An electron in a nanocrystal of cubic symmetry with 30 facets

In nm, the crystal is cut out by x ≤ 5 and 3x + y + z ≤ 17, with their images under every permutation and sign change of x, y and z. Bound the lowest eigenvalue λ of the continuum −∇² with hard walls, and the confinement energy 38.1λ/m meV for an effective mass of m = 0.1 electron masses.

Bounds are rounded outwards (lower ones down, upper ones up). Gaps, percentages and energies in meV come from the printed bounds.

facet | copies | corners | area | distance from (0, 0, 0) | copies×area/distance
x = 5 | 6 | (5, 0, −2), (5, 2, 0), (5, 0, 2), (5, −2, 0) | 8 | 5 | 48/5
3x + y + z = 17 | 24 | (5, 2, 0), (17/4, 17/4, 0), (17/5, 17/5, 17/5), (17/4, 0, 17/4), (5, 0, 2) | 83√11/20 | 17√11/11 | 5478/85

The volume is 80 + 2822/5 = 3222/5, and a ball of that volume has a lower level (Faber–Krahn), so λ ≥ 0.3437. A trial state that is constant on scaled copies of the surface gives λ ≤ π²Σ(area/distance)/(3×volume) ≈ π²×74.047/(3×644.40), at most 0.3781.

The section at height z or −z has the area S = 91 − 6z − z² for 0 ≤ z ≤ 2, 289/3 − 34z/3 + z²/3 for 2 ≤ z ≤ 17/5, −578/3 + 476z/3 − 74z²/3 for 17/5 ≤ z ≤ 17/4 and 578 − 204z + 18z² for 17/4 ≤ z ≤ 5. By Faber–Krahn in the plane it costs at least V = (2.4048255…)²π/S, so the lowest level of −f″ + Vf is a lower bound. With each slab's least V, integrate −f″ + Vf = 0.328f downwards from f(5) = 0:

down to z | largest S | V ≥ | −f′/f
4.75 | 15.13 | 1.20 | 4.07
4.5 | 24.50 | 0.741 | 2.08
4.25 | 36.13 | 0.502 | 1.40
4 | 47.33 | 0.383 | 1.05
3.75 | 55.46 | 0.327 | 0.829
3.5 | 60.50 | 0.300 | 0.681
3.25 | 63.02 | 0.288 | 0.573
3 | 65.33 | 0.278 | 0.490
2.75 | 67.69 | 0.268 | 0.423
2.5 | 70.08 | 0.259 | 0.367
2.25 | 72.52 | 0.250 | 0.318
2 | 75.00 | 0.242 | 0.275
1.75 | 77.44 | 0.234 | 0.235
1.5 | 79.75 | 0.227 | 0.198
1.25 | 81.94 | 0.221 | 0.163
1 | 84.00 | 0.216 | 0.130
0.75 | 85.94 | 0.211 | 0.097
0.5 | 87.75 | 0.207 | 0.065
0.25 | 89.44 | 0.203 | 0.034
0 | 91.00 | 0.199 | 0.0013

With no node and f still growing at the middle, λ ≥ 0.328. Among states even under x → −x, y → −y and z → −z, Liu's Crouzeix–Raviart bound (9816 faces) puts the first two levels above 0.335 and 1.04. Given the second, Lehmann–Goerisch turns each Ritz upper bound into a lower one, here with polynomials on 72 tetrahedra:

degree | functions | lower | upper | gap/upper | time
2 | 115 | 0.3487 | 0.3538 | 1.4% | 20 ms
3 | 366 | 0.35035 | 0.35073 | 0.11% | 40 ms
4 | 842 | 0.350471 | 0.350571 | 0.029% | 0.1 s
6 | 2757 | 0.350509 | 0.350526 | 0.0048% | 0.5 s

With 0.350509 ≤ λ ≤ 0.350526, the energy is 133.543 to 133.551 meV, of which Faber–Krahn proves 98% and the slices 94%. The lowest level that is odd under x → −x lies in [0.71551, 0.71581], by the same method, so it is 139.05 to 139.18 meV higher.